Which importance score picks the best cubic operators

Example 1: the molecule C₃H₃Cl (SMILES ClC1C=C1), in the valence orbitals of 6-31G

The molecule C₃H₃Cl (SMILES ClC1C=C1, with its heavy atoms numbered from the left). Its nuclei are fixed at these points, in Å:
Cl −1.333 −0.133 0
C2 0.307 0.581 0
C3 1.412 −0.161 0.653
C4 1.412 −0.161 −0.653
H5 0.228 1.659 0
H6 1.817 −0.476 1.582
H7 1.817 −0.476 −1.582
We keep 22 electrons in 19 localized RHF/6-31G valence orbitals, freeze 16 core electrons and leave out everything beyond the span of the intrinsic atomic orbitals (built on a minimal ANO-RCC basis). Filled in Hartree–Fock: 1 = s(Cl), 2 = p(Cl), 3 = pz(Cl), 4 = σ(Cl–C2), 5 = σ(C2–C3), 6 = σ(C2–C4), 7 = σ(C2–H5), 8 = σ(C3–C4), 9 = π(C3–C4), 10 = σ(C3–H6), 11 = σ(C4–H7). Empty: 12 = σ*(Cl–C2), 13 = σ*(C2–C3), 14 = σ*(C2–C4), 15 = σ*(C2–H5), 16 = σ*(C3–C4), 17 = π*(C3–C4), 18 = σ*(C3–H6), 19 = σ*(C4–H7).

H is the Hamiltonian in these orbitals, defined by its integrals rounded to doubles, and E₀ is its lowest singlet energy, in this finite basis and not the continuum. Energies are in millihartree, measured from the Hartree–Fock energy, rounded to −574.65180 hartree. Hartree–Fock means the solution that our iterations reach, which need not be the lowest. Bounds are proved, rounding errors included, and other numbers are only computed. The bounds are rounded outwards, and the windows between them come from the printed numbers. A solve can stop short of its optimum, usually by under 0.1 millihartree, so two solves of the same program can differ slightly.

A lower bound L comes from a semidefinite program that writes H − L as a sum of squares, plus terms that vanish at this electron number and spin. The P, Q and G conditions supply the squares O†O in which O is a sum of terms a_p a_q (P), of terms a†_p a†_q (Q), or of terms a†_p a_q and a constant (G). The T2′ condition supplies (C + u)†(C + u) + (C + v)(C + v)†, whose three-body parts cancel. Here C is a sum of cubic terms a†_p a_q a_r, and u and v are sums of single annihilators. We use the doublet part of T2′, in which C has spin ½ and is a sum of terms E_pq a_r, where E_pq = a†_p↑ a_q↑ + a†_p↓ a_q↓. The dual program minimizes the energy over one- and two-electron density matrices that give the vanishing terms a zero mean and no allowed square a negative one. No real state need have these relaxed density matrices. A square's mean is a quadratic form in its coefficients, so each condition says that this form's matrix has no negative eigenvalue. To write it, we normal-order the terms with respect to Hartree–Fock, and count distinct products of spin-orbital operators as orthonormal.

An upper bound comes from a trial state, for which we try two or more choices of orbitals and starting point, suggested by a rough solve with T2′, and keep the most promising. Apart from the bound, we compute the state's second-order perturbation correction, from a random sample of its terms if there are too many to sum.

A selected-CI trial state of about 500,000 determinants in localized orbitals gives E₀ ≤ −215.6, and second-order perturbation theory would lower its energy by 0.44. P, Q and G give E₀ ≥ −293.0, so the window between the bounds is 77.4 wide.

The whole T2′ matrix has rows for 19³ = 6859 index triples pqr. It gives E₀ ≥ −218.2, a window of 2.6. We now start from no triples, and add them in batches. In each round every score below proposes the remaining triples that it ranks highest, we solve with each proposal, and we keep the one that gains most. The batches' sizes are drawn at random, first as 2% to 4% of all triples and then as 45% to 90% of those that we have, and rounded to one figure. We stop once we have 97% of the whole matrix's gain, or when the next batch, before rounding, would take us past 70% of its triples. The triples pqr and prq go together, with the larger of their scores. We work out the scores with energies in hartree, and add 10⁻⁷ d_p d_q d_r to break ties. Here d_p is how far the trial state's occupation of p lies from Hartree–Fock's, and Γ_ps,qr = Σ_στ ⟨a†_pσ a†_sτ a_rτ a_qσ⟩ is the two-electron density matrix.
- median change: the median of d_p, d_q and d_r.
- occupied indices: how many of p, q and r are occupied in Hartree–Fock.
- occupied annihilators: how many of q and r are occupied in Hartree–Fock.
- integrals: the sum of (pq|sr)² over s ≠ r.
- discrepancy: the sum over s of the squared difference between the present relaxed Γ_ps,qr and the trial state's.
- random: a random number.

In order of the orbitals, d = 0.004, 0.001, 0.002, 0.029, 0.033, 0.033, 0.022, 0.024, 0.081, 0.021, 0.021, 0.036, 0.034, 0.034, 0.022, 0.024, 0.081, 0.021, 0.021.

Before trying a change, we find the lowest and the fifth-lowest eigenvalue of the enlarged T2′ matrix at the present relaxed density matrices, in thousandths. A negative eigenvalue is a violation, and any above −0.05 is shown as 0. For each proposal we also give its two highest triples, and its commonest patterns. A pattern such as e†ff says that p is an empty valence orbital and q and r are filled.

Round 1, with a batch of at most 200 triples.
score | highest triples | patterns | lowest eigenvalue | fifth
median change | (9,9,9) (9,17,9) | f†fe 26%, e†fe 23%, f†ff 16% | −7.4 | −3.9
occupied indices | (9,9,9) (5,9,9) | f†ff 100% | −2.0 | 0
occupied annihilators | (9,9,9) (17,9,9) | e†ff 52%, f†ff 48% | 0 | 0
integrals | (10,18,18) (18,18,10) | e†fe 27%, f†fe 26%, e†ee 18% | −5.2 | −3.6
discrepancy | (12,9,5) (12,9,6) | e†ff 34%, f†ee 26%, f†fe 21% | −3.8 | −0.3
random | (15,10,1) (14,4,1) | f†fe 27%, f†ff 22%, e†fe 18% | −0.5 | 0
Gains (here and below, from the unrounded bounds), largest first: integrals 3.4, median change 0.97, discrepancy 0.38, occupied indices 0.04, occupied annihilators 0.01, random 0.01.
The best proposal makes 200 triples and gives E₀ ≥ −289.6, a window of 74.0.

Round 2, with a batch of at most 100 triples.
score | highest triples | patterns | lowest eigenvalue | fifth
median change | (9,9,9) (9,12,9) | f†ff 31%, f†fe 24%, e†fe 16% | −6.0 | −4.2
occupied indices | (9,9,9) (5,9,9) | f†ff 100% | −3.6 | −1.6
occupied annihilators | (9,9,9) (12,9,9) | e†ff 51%, f†ff 49% | −5.0 | −2.4
integrals | (11,11,8) (10,10,8) | f†ff 34%, f†fe 22%, e†fe 22% | −3.3 | −2.0
discrepancy | (12,9,6) (12,9,5) | e†ff 37%, f†fe 30%, f†ee 17% | −5.8 | −2.5
random | (5,10,10) (11,18,11) | f†fe 34%, f†ff 23%, e†fe 14% | −2.4 | −1.1
Gains, largest first: median change 5.4, occupied annihilators 4.7, discrepancy 4.2, integrals 2.1, occupied indices 1.8, random 1.1.
The best proposal makes 300 triples and gives E₀ ≥ −284.2, a window of 68.6.

Round 3, with a batch of at most 200 triples.
score | highest triples | patterns | lowest eigenvalue | fifth
median change | (9,17,4) (17,9,4) | e†fe 32%, f†fe 24%, e†ee 16% | −8.1 | −4.8
occupied indices | (5,9,5) (9,5,5) | f†ff 100% | −5.0 | −3.0
occupied annihilators | (17,9,4) (17,9,7) | e†ff 50%, f†ff 50% | −7.5 | −2.4
integrals | (11,11,8) (10,10,8) | f†ff 30%, f†fe 26%, e†ee 20% | −6.0 | −4.4
discrepancy | (12,9,6) (12,9,5) | e†ff 42%, f†ee 27%, f†fe 18% | −8.6 | −6.1
random | (15,10,10) (7,18,18) | f†fe 31%, f†ff 22%, e†fe 17% | −3.5 | −1.4
Gains, largest first: discrepancy 10.6, median change 7.0, integrals 5.8, occupied annihilators 3.7, occupied indices 3.4, random 2.5.
The best proposal makes 499 triples and gives E₀ ≥ −273.5, a window of 57.9.

Round 4, with a batch of at most 200 triples.
score | highest triples | patterns | lowest eigenvalue | fifth
median change | (9,17,4) (17,9,4) | e†fe 41%, e†ee 23%, f†fe 21% | −8.0 | −3.8
occupied indices | (9,5,5) (5,9,6) | f†ff 100% | −4.6 | −3.0
occupied annihilators | (17,9,4) (17,9,7) | f†ff 56%, e†ff 44% | −5.1 | −1.9
integrals | (11,11,8) (10,10,8) | e†fe 26%, f†ff 24%, f†fe 21% | −6.8 | −5.4
discrepancy | (9,15,13) (9,15,14) | e†ff 42%, f†ee 36%, f†ff 19% | −9.3 | −5.6
random | (6,13,7) (14,5,1) | f†fe 25%, e†fe 22%, f†ff 20% | −3.7 | −1.6
Gains, largest first: discrepancy 14.3, integrals 7.4, median change 6.3, occupied indices 4.2, random 2.7, occupied annihilators 2.4.
The best proposal makes 699 triples and gives E₀ ≥ −259.2, a window of 43.6.

Round 5, with a batch of at most 600 triples.
score | highest triples | patterns | lowest eigenvalue | fifth
median change | (9,17,4) (17,9,4) | e†fe 40%, e†ee 26%, f†fe 17% | −7.8 | −5.2
occupied indices | (9,5,5) (5,9,6) | f†ff 100% | −10.6 | −4.6
occupied annihilators | (17,9,4) (17,9,7) | f†ff 57%, e†ff 43% | −8.7 | −5.7
integrals | (11,11,8) (10,10,8) | e†fe 29%, f†fe 24%, f†ff 19% | −15.6 | −13.0
discrepancy | (5,16,16) (6,16,16) | e†ff 38%, f†ee 27%, f†ff 13% | −14.8 | −8.6
random | (4,6,3) (14,10,5) | f†fe 30%, e†fe 23%, f†ff 19% | −6.6 | −4.3
Gains, largest first: integrals 24.0, discrepancy 21.8, occupied annihilators 14.9, median change 10.5, random 7.7, occupied indices 5.7.
The best proposal makes 1298 triples and gives E₀ ≥ −235.2, a window of 19.6.

Round 6, with a batch of at most 1000 triples.
score | highest triples | patterns | lowest eigenvalue | fifth
median change | (9,17,4) (17,9,4) | e†fe 35%, f†fe 22%, e†ee 18% | −4.9 | −3.6
occupied indices | (5,9,6) (6,9,5) | f†ff 100% | −1.8 | −1.3
occupied annihilators | (17,9,4) (17,9,7) | f†ff 56%, e†ff 44% | −4.5 | −2.7
integrals | (15,16,15) (7,6,6) | f†fe 32%, e†fe 27%, f†ff 14% | −5.3 | −3.8
discrepancy | (10,14,13) (11,14,13) | e†ff 48%, f†ee 39% | −4.3 | −3.1
random | (14,9,8) (6,4,4) | f†fe 32%, f†ff 22%, e†fe 21% | −2.4 | −1.9
Gains, largest first: discrepancy 10.3, integrals 9.8, occupied annihilators 8.1, median change 6.8, random 4.3, occupied indices 2.4.
The best proposal makes 2297 triples and gives E₀ ≥ −224.9, a window of 9.3.

Round 7, with a batch of at most 2000 triples.
score | highest triples | patterns | lowest eigenvalue | fifth
median change | (9,17,4) (7,17,9) | f†fe 35%, e†fe 32%, f†ff 15% | −5.0 | −3.7
occupied indices | (5,9,6) (6,9,5) | f†ff 52%, f†fe 44% | −2.7 | −2.3
occupied annihilators | (14,9,5) (13,9,6) | f†ff 52%, e†fe 18%, f†fe 17% | −4.4 | −2.8
integrals | (15,16,15) (7,6,6) | f†fe 35%, e†fe 32%, f†ff 17% | −5.0 | −3.9
discrepancy | (12,7,1) (1,15,12) | f†fe 29%, e†fe 27%, f†ff 20% | −4.9 | −3.9
random | (13,11,3) (4,15,8) | f†fe 37%, e†fe 26%, f†ff 22% | −2.9 | −2.2
Gains, largest first: integrals 6.0, discrepancy 5.9, median change 5.2, occupied annihilators 4.7, random 3.8, occupied indices 3.3.
The best proposal makes 4296 triples and gives E₀ ≥ −218.8, a window of 3.2.

So 63% of the triples gain 74.2 of the possible 74.8, or 99%.

Example 2: cis-dichloroethylene with its Cl1–C2–C3–Cl4 dihedral at 0°, in the valence orbitals of 6-31G

The definitions and methods carry over from above, with every symbol now referring to this example.

cis-dichloroethylene (C₂H₂Cl₂, SMILES Cl/C=C\Cl, with its heavy atoms numbered from the left), with its Cl1–C2–C3–Cl4 dihedral at 0°. Its nuclei are fixed at these points, in Å:
Cl1 −1.597 0.218 −0.454
C2 −0.656 0.09 0.971
C3 0.656 −0.09 0.971
Cl4 1.597 −0.218 −0.454
H5 −1.217 0.167 1.889
H6 1.217 −0.167 1.889
We keep 24 electrons in 18 localized RHF/6-31G valence orbitals, freeze 24 core electrons and leave out everything beyond the span of the intrinsic atomic orbitals (built on a minimal ANO-RCC basis). Filled in Hartree–Fock: 1 = s(Cl1), 2 = p(Cl1), 3 = p′(Cl1), 4 = σ(Cl1–C2), 5 = σ(C2–C3), 6 = π(C2–C3), 7 = σ(C2–H5), 8 = σ(C3–Cl4), 9 = σ(C3–H6), 10 = s(Cl4), 11 = p(Cl4), 12 = p′(Cl4). Empty: 13 = σ*(Cl1–C2), 14 = σ*(C2–C3), 15 = π*(C2–C3), 16 = σ*(C2–H5), 17 = σ*(C3–Cl4), 18 = σ*(C3–H6).

Energies are in millihartree, measured from the Hartree–Fock energy, rounded to −995.74600 hartree.

A selected-CI trial state of about 500,000 determinants in localized orbitals gives E₀ ≤ −160.8, and second-order perturbation theory would lower its energy by 0.05. P, Q and G give E₀ ≥ −205.2, so the window between the bounds is 44.4 wide.

The whole T2′ matrix has rows for 18³ = 5832 index triples pqr. It gives E₀ ≥ −162.1, a window of 1.3. We now start from no triples, and add them in batches.
- least change: the least of d_p, d_q and d_r.
- product: d_p d_q d_r.
- relaxed Γ: the sum of Γ_ps,qr² over s in the present relaxed density matrices, for p and s different from q and r.
- trial Γ: the sum of Γ_ps,qr² over s in the trial state, for p and s different from q and r.
- eigenvectors: the squared coefficient of the triple in the ten lowest eigenvectors of the whole T2′ matrix at the present relaxed density matrices, each weighted by the size of its eigenvalue, and averaged over pqr and prq.

In order of the orbitals, d = 0.004, 0.001, 0.005, 0.027, 0.020, 0.081, 0.023, 0.027, 0.023, 0.004, 0.001, 0.005, 0.033, 0.021, 0.090, 0.022, 0.033, 0.022.

Round 1, with a batch of at most 200 triples.
score | highest triples | patterns | lowest eigenvalue | fifth
least change | (15,15,15) (6,15,15) | e†fe 27%, f†fe 25%, f†ee 14% | −3.0 | −1.8
product | (15,15,15) (6,15,15) | e†fe 28%, f†fe 24%, f†ee 14% | −6.4 | −3.1
relaxed Γ | (6,15,15) (15,6,6) | e†ff 52%, f†ee 46% | −13.4 | −6.1
trial Γ | (6,15,15) (15,6,6) | e†ff 52%, f†ee 42% | −8.3 | −4.6
discrepancy | (13,7,5) (17,9,5) | e†ff 41%, f†ee 35%, f†fe 12% | −13.3 | −4.3
eigenvectors | (6,15,5) (15,15,6) | e†ee 43%, f†fe 18%, f†ff 18% | −9.9 | −4.0
Gains (here and below, from the unrounded bounds), largest first: relaxed Γ 11.6, discrepancy 7.7, trial Γ 5.7, eigenvectors 4.9, product 0.83, least change 0.19.
The best proposal makes 200 triples and gives E₀ ≥ −193.7, a window of 32.9.

Round 2, with a batch of at most 100 triples.
score | highest triples | patterns | lowest eigenvalue | fifth
least change | (15,15,15) (15,15,6) | e†fe 32%, e†ee 27%, f†fe 20% | −5.2 | −3.2
product | (15,15,15) (15,15,6) | f†fe 30%, e†fe 30%, e†ee 19% | −10.0 | −5.9
relaxed Γ | (13,9,8) (17,7,4) | f†ee 61%, e†ff 35% | −4.4 | −3.1
trial Γ | (10,17,15) (1,15,13) | e†ff 46%, f†ee 30%, f†fe 14% | −2.8 | −1.0
discrepancy | (13,9,8) (17,7,4) | f†fe 36%, f†ee 31%, e†ff 28% | −4.5 | −2.8
eigenvectors | (15,15,6) (6,15,6) | e†ee 47%, e†fe 24%, f†fe 18% | −8.3 | −4.1
Gains, largest first: eigenvectors 7.2, relaxed Γ 6.7, product 4.9, discrepancy 4.8, least change 2.1, trial Γ 2.0.
The best proposal makes 299 triples and gives E₀ ≥ −186.5, a window of 25.7.

Round 3, with a batch of at most 200 triples.
score | highest triples | patterns | lowest eigenvalue | fifth
least change | (13,15,15) (15,13,6) | f†fe 32%, e†fe 28%, f†ff 14% | −4.9 | −3.0
product | (13,15,15) (17,15,15) | f†fe 27%, e†ee 27%, e†fe 26% | −5.4 | −3.1
relaxed Γ | (9,18,13) (7,17,16) | e†ff 48%, f†ee 42% | −6.1 | −3.7
trial Γ | (10,17,15) (1,15,13) | e†ff 46%, f†ee 36% | −5.1 | −2.8
discrepancy | (13,9,8) (17,7,4) | f†ee 31%, e†ff 28%, f†fe 24% | −7.7 | −3.9
eigenvectors | (7,7,7) (9,9,9) | f†fe 38%, f†ff 23%, e†fe 22% | −7.5 | −5.6
Gains, largest first: relaxed Γ 8.2, discrepancy 7.5, eigenvectors 6.8, trial Γ 6.6, least change 3.9, product 3.0.
The best proposal makes 499 triples and gives E₀ ≥ −178.2, a window of 17.4.

Round 4, with a batch of at most 300 triples.
score | highest triples | patterns | lowest eigenvalue | fifth
least change | (13,15,15) (6,13,6) | f†fe 35%, f†ff 26%, e†fe 22% | −3.4 | −2.7
product | (13,15,15) (17,15,15) | e†fe 31%, f†fe 25%, e†ee 18% | −4.9 | −2.2
relaxed Γ | (4,18,16) (8,18,16) | e†ff 53%, f†ee 39% | −2.9 | −2.1
trial Γ | (17,10,6) (13,6,1) | e†ff 49%, f†ee 24%, f†fe 13% | −2.8 | −1.8
discrepancy | (4,18,16) (8,18,16) | f†ff 43%, f†fe 29%, e†ff 14% | −7.0 | −2.7
eigenvectors | (7,7,7) (9,9,9) | e†fe 33%, f†fe 31%, f†ff 19% | −8.3 | −6.7
Gains, largest first: eigenvectors 7.3, discrepancy 5.2, relaxed Γ 4.3, trial Γ 4.2, least change 3.7, product 2.5.
The best proposal makes 799 triples and gives E₀ ≥ −171.0, a window of 10.2.

Round 5, with a batch of at most 400 triples.
score | highest triples | patterns | lowest eigenvalue | fifth
least change | (15,13,13) (13,17,15) | f†fe 30%, e†fe 24%, f†ff 23% | −1.5 | −0.8
product | (4,6,6) (8,6,6) | e†fe 26%, f†fe 24%, e†ee 16% | −2.2 | −0.3
relaxed Γ | (4,18,16) (8,18,16) | e†ff 56%, f†ee 34% | −2.5 | −1.4
trial Γ | (17,10,6) (13,6,1) | e†ff 53%, f†ee 24%, f†fe 12% | −1.9 | −1.1
discrepancy | (4,18,16) (8,18,16) | f†ff 29%, f†fe 23%, e†ff 22% | −1.9 | −1.1
eigenvectors | (14,15,15) (7,8,7) | f†fe 41%, f†ff 28%, e†fe 22% | −2.1 | −1.6
Gains, largest first: relaxed Γ 4.1, trial Γ 3.9, discrepancy 3.5, eigenvectors 2.6, least change 1.5, product 1.0.
The best proposal makes 1199 triples and gives E₀ ≥ −166.9, a window of 6.1.

Round 6, with a batch of at most 800 triples.
score | highest triples | patterns | lowest eigenvalue | fifth
least change | (15,13,13) (13,17,15) | e†fe 34%, f†fe 32%, f†ff 15% | −2.2 | −1.4
product | (4,6,6) (8,6,6) | f†fe 34%, e†fe 32%, f†ff 17% | −2.5 | −1.4
relaxed Γ | (11,15,15) (2,15,15) | e†ff 38%, f†fe 26%, e†fe 16% | −2.0 | −1.2
trial Γ | (5,14,4) (5,14,8) | e†ff 36%, f†fe 30%, e†fe 18% | −1.6 | −1.0
discrepancy | (1,15,1) (10,15,10) | f†fe 32%, f†ff 30%, e†ff 18% | −1.6 | −1.1
eigenvectors | (14,15,15) (5,6,6) | f†fe 44%, f†ff 29%, e†fe 18% | −3.1 | −2.1
Gains, largest first: eigenvectors 3.0, discrepancy 2.4, relaxed Γ 2.3, trial Γ 2.3, least change 2.0, product 1.9.
The best proposal makes 1999 triples and gives E₀ ≥ −163.9, a window of 3.1.

Round 7, with a batch of at most 1000 triples.
score | highest triples | patterns | lowest eigenvalue | fifth
least change | (13,17,15) (15,17,13) | f†fe 33%, e†fe 28%, f†ff 20% | −0.5 | −0.3
product | (13,17,15) (15,17,13) | f†fe 33%, e†fe 31%, f†ff 18% | −0.6 | −0.4
relaxed Γ | (2,17,15) (11,15,13) | e†ff 40%, f†fe 27%, e†fe 16% | −0.7 | −0.4
trial Γ | (6,15,1) (6,15,10) | e†ff 36%, f†fe 29%, e†fe 19% | −0.7 | −0.3
discrepancy | (2,15,15) (11,15,15) | f†fe 36%, e†ff 30%, f†ff 19% | −0.5 | −0.4
eigenvectors | (1,15,1) (11,17,11) | f†fe 51%, f†ff 41% | −0.7 | −0.5
Gains, largest first: discrepancy 1.1, relaxed Γ 1.1, trial Γ 1.1, eigenvectors 1.1, product 0.75, least change 0.60.
The best proposal makes 2999 triples and gives E₀ ≥ −162.8, a window of 2.0.

So 51% of the triples gain 42.4 of the possible 43.1, or 98%.

Example 3: cis-dichloroethylene with its Cl1–C2–C3–Cl4 dihedral at 80°, in STO-3G

The definitions and methods carry over from above, with every symbol now referring to this example.

cis-dichloroethylene (C₂H₂Cl₂, SMILES Cl/C=C\Cl, with its heavy atoms numbered from the left), turned about its C2–C3 bond so that the dihedral Cl1–C2–C3–Cl4 is 80° (from 0°). Its nuclei are fixed at these points, in Å:
Cl1 −1.721 −0.689 −0.348
C2 −0.656 0.09 0.744
C3 0.656 −0.09 0.744
Cl4 1.721 0.689 −0.348
H5 −1.138 0.751 1.447
H6 1.138 −0.751 1.447
We keep 24 electrons in 18 localized RHF/STO-3G orbitals, and freeze 24 core electrons. Filled in Hartree–Fock: 1 = s(Cl1), 2 = p(Cl1), 3 = p′(Cl1), 4 = σ(Cl1–C2), 5 = σ(C2–C3), 6 = π(C2–C3), 7 = σ(C2–H5), 8 = σ(C3–Cl4), 9 = σ(C3–H6), 10 = s(Cl4), 11 = p(Cl4), 12 = p′(Cl4). Empty: 13 = σ*(Cl1–C2), 14 = σ*(C2–C3), 15 = π*(C2–C3), 16 = σ*(C2–H5), 17 = σ*(C3–Cl4), 18 = σ*(C3–H6).

Energies are in millihartree, measured from the Hartree–Fock energy, rounded to −984.91784 hartree.

A selected-CI trial state of about 1 million determinants in natural orbitals gives E₀ ≤ −216.9, and second-order perturbation theory would lower its energy by 0.09. P, Q and G give E₀ ≥ −273.6, so the window between the bounds is 56.7 wide.

The whole T2′ matrix has rows for 18³ = 5832 index triples pqr. It gives E₀ ≥ −219.0, a window of 2.1. We now start from no triples, and add them in batches.
- least change: the least of d_p, d_q and d_r.
- integrals: the sum of (pq|sr)² over s ≠ r.
- trial Γ: the sum of Γ_ps,qr² over s in the trial state, for p and s different from q and r.
- eigenvectors: the squared coefficient of the triple in the ten lowest eigenvectors of the whole T2′ matrix at the present relaxed density matrices, each weighted by the size of its eigenvalue, and averaged over pqr and prq.
- weighted eigenvectors: the triple's diagonal element in the whole T2′ matrix at the present relaxed density matrices, times its squared coefficient in the ten lowest eigenvectors, each weighted by the size of its eigenvalue, and averaged over pqr and prq.

In order of the orbitals, d = 0.006, 0.020, 0.008, 0.052, 0.020, 0.443, 0.040, 0.052, 0.040, 0.006, 0.020, 0.008, 0.080, 0.020, 0.450, 0.042, 0.080, 0.042.

Round 1, with a batch of at most 200 triples.
score | highest triples | patterns | lowest eigenvalue | fifth
least change | (15,15,15) (6,15,15) | e†fe 27%, f†fe 24%, f†ee 14% | −5.6 | −2.0
integrals | (6,15,6) (15,6,6) | f†ff 26%, f†fe 26%, e†fe 20% | −5.7 | −2.3
trial Γ | (6,15,15) (15,6,6) | f†ee 30%, e†ff 30%, f†fe 23% | −6.8 | −2.4
discrepancy | (1,15,1) (10,15,10) | f†ff 41%, f†fe 34%, e†fe 12% | −1.9 | 0
eigenvectors | (6,15,15) (15,6,6) | e†ee 32%, e†fe 23%, f†ff 20% | −10.3 | −2.7
weighted eigenvectors | (6,15,15) (15,6,6) | e†ff 34%, f†ee 28%, e†fe 14% | −12.2 | −3.7
Gains (here and below, from the unrounded bounds), largest first: weighted eigenvectors 6.2, eigenvectors 4.2, integrals 2.6, trial Γ 2.2, least change 0.42, discrepancy 0.13.
The best proposal makes 200 triples and gives E₀ ≥ −267.4, a window of 50.5.

Round 2, with a batch of at most 100 triples.
score | highest triples | patterns | lowest eigenvalue | fifth
least change | (17,17,15) (17,17,6) | e†fe 32%, f†fe 28%, e†ee 18% | −6.1 | −3.0
integrals | (9,18,9) (7,16,7) | f†fe 32%, e†fe 30%, e†ee 20% | −5.2 | −4.0
trial Γ | (6,15,4) (6,15,8) | f†fe 36%, e†ff 26%, f†ee 21% | −6.6 | −3.2
discrepancy | (5,6,5) (11,11,6) | f†fe 66%, f†ff 34% | −4.4 | −1.8
eigenvectors | (14,18,14) (14,16,14) | e†ee 38%, f†ff 28%, e†fe 22% | −6.6 | −4.1
weighted eigenvectors | (13,6,4) (16,7,6) | e†ff 42%, f†ee 26%, e†ee 13% | −7.1 | −2.8
Gains, largest first: integrals 7.8, eigenvectors 6.7, trial Γ 4.8, weighted eigenvectors 3.5, discrepancy 2.6, least change 2.4.
The best proposal makes 300 triples and gives E₀ ≥ −259.6, a window of 42.7.

Round 3, with a batch of at most 200 triples.
score | highest triples | patterns | lowest eigenvalue | fifth
least change | (17,17,17) (13,17,15) | f†fe 26%, e†fe 25%, e†ee 18% | −4.9 | −3.5
integrals | (5,18,5) (10,11,11) | f†ff 41%, f†fe 28%, e†fe 20% | −4.2 | −3.2
trial Γ | (6,15,4) (6,15,8) | f†fe 28%, e†ff 27%, f†ee 23% | −6.0 | −3.6
discrepancy | (5,6,5) (10,15,10) | e†fe 45%, f†ff 32%, f†fe 23% | −3.0 | −2.1
eigenvectors | (13,17,13) (17,17,13) | e†ee 29%, e†fe 26%, f†ff 23% | −6.2 | −4.5
weighted eigenvectors | (17,8,6) (13,6,4) | e†ff 39%, f†ee 31%, e†ee 11% | −7.8 | −4.3
Gains, largest first: trial Γ 10.6, weighted eigenvectors 10.1, eigenvectors 6.1, integrals 6.0, least change 4.4, discrepancy 3.5.
The best proposal makes 499 triples and gives E₀ ≥ −249.0, a window of 32.1.

Round 4, with a batch of at most 400 triples.
score | highest triples | patterns | lowest eigenvalue | fifth
least change | (17,17,17) (13,17,15) | e†fe 28%, e†ee 24%, f†fe 19% | −6.2 | −4.1
integrals | (5,18,5) (10,11,11) | f†ff 40%, f†fe 28%, e†fe 24% | −5.6 | −4.6
trial Γ | (15,13,2) (15,17,11) | e†fe 28%, e†ff 26%, f†fe 25% | −6.0 | −3.9
discrepancy | (10,15,10) (1,15,1) | f†ff 43%, e†fe 23%, f†fe 20% | −4.2 | −3.2
eigenvectors | (18,18,13) (16,17,16) | e†fe 31%, e†ee 28%, f†fe 24% | −8.2 | −6.0
weighted eigenvectors | (5,15,6) (14,15,15) | e†ff 36%, f†ee 23%, e†ee 13% | −9.5 | −7.0
Gains, largest first: weighted eigenvectors 13.1, integrals 9.6, trial Γ 9.2, eigenvectors 9.1, discrepancy 7.4, least change 6.1.
The best proposal makes 899 triples and gives E₀ ≥ −235.9, a window of 19.0.

Round 5, with a batch of at most 700 triples.
score | highest triples | patterns | lowest eigenvalue | fifth
least change | (13,17,17) (17,13,13) | f†fe 34%, e†fe 27%, f†ff 23% | −4.1 | −2.8
integrals | (5,18,5) (10,11,11) | f†ff 39%, f†fe 30%, e†fe 24% | −4.6 | −3.6
trial Γ | (15,13,2) (15,17,11) | f†fe 35%, e†fe 23%, e†ff 19% | −4.6 | −2.9
discrepancy | (10,15,10) (1,15,1) | f†ff 49%, e†fe 18%, f†fe 15% | −3.8 | −2.4
eigenvectors | (14,14,6) (6,14,5) | f†fe 37%, e†fe 29%, f†ff 21% | −5.9 | −4.2
weighted eigenvectors | (5,6,6) (14,15,6) | e†fe 26%, f†fe 19%, f†ff 17% | −7.2 | −4.4
Gains, largest first: weighted eigenvectors 10.0, integrals 8.5, trial Γ 8.1, eigenvectors 7.5, discrepancy 6.5, least change 4.7.
The best proposal makes 1598 triples and gives E₀ ≥ −225.9, a window of 9.0.

Round 6, with a batch of at most 1000 triples.
score | highest triples | patterns | lowest eigenvalue | fifth
least change | (13,17,17) (17,13,13) | f†fe 39%, e†fe 23%, f†ff 22% | −2.1 | −1.6
integrals | (10,11,11) (11,11,10) | f†fe 40%, f†ff 37%, e†fe 17% | −2.1 | −1.6
trial Γ | (15,13,2) (15,17,11) | f†fe 43%, e†fe 21%, e†ff 21% | −1.9 | −1.3
discrepancy | (1,15,1) (10,15,10) | f†ff 36%, e†ff 22%, e†fe 20% | −1.6 | −1.4
eigenvectors | (11,17,11) (2,13,2) | f†fe 52%, f†ff 31%, e†fe 13% | −2.3 | −1.9
weighted eigenvectors | (13,17,17) (17,13,13) | f†fe 35%, f†ff 22%, e†ff 16% | −2.6 | −2.0
Gains, largest first: weighted eigenvectors 5.0, integrals 4.5, discrepancy 4.1, eigenvectors 4.0, trial Γ 3.7, least change 2.8.
The best proposal makes 2598 triples and gives E₀ ≥ −220.9, a window of 4.0.

Round 7, with a batch of at most 1000 triples.
score | highest triples | patterns | lowest eigenvalue | fifth
least change | (4,15,8) (8,15,4) | f†fe 38%, f†ff 30%, e†fe 22% | −0.5 | −0.4
integrals | (10,11,11) (11,11,10) | f†fe 37%, f†ff 35%, e†fe 20% | −0.6 | −0.4
trial Γ | (15,18,2) (15,16,11) | f†fe 46%, e†fe 21%, e†ff 20% | −0.5 | −0.3
discrepancy | (10,15,10) (1,15,1) | f†ff 40%, e†fe 23%, e†ff 18% | −0.6 | −0.4
eigenvectors | (3,13,3) (12,17,12) | f†fe 53%, f†ff 44% | −0.7 | −0.5
weighted eigenvectors | (3,13,3) (12,17,12) | f†fe 42%, f†ff 37%, e†ff 11% | −0.7 | −0.5
Gains, largest first: weighted eigenvectors 1.3, integrals 1.3, discrepancy 1.2, eigenvectors 1.1, trial Γ 0.93, least change 0.69.
The best proposal makes 3598 triples and gives E₀ ≥ −219.6, a window of 2.7.

So 62% of the triples gain 54.0 of the possible 54.6, or 99%.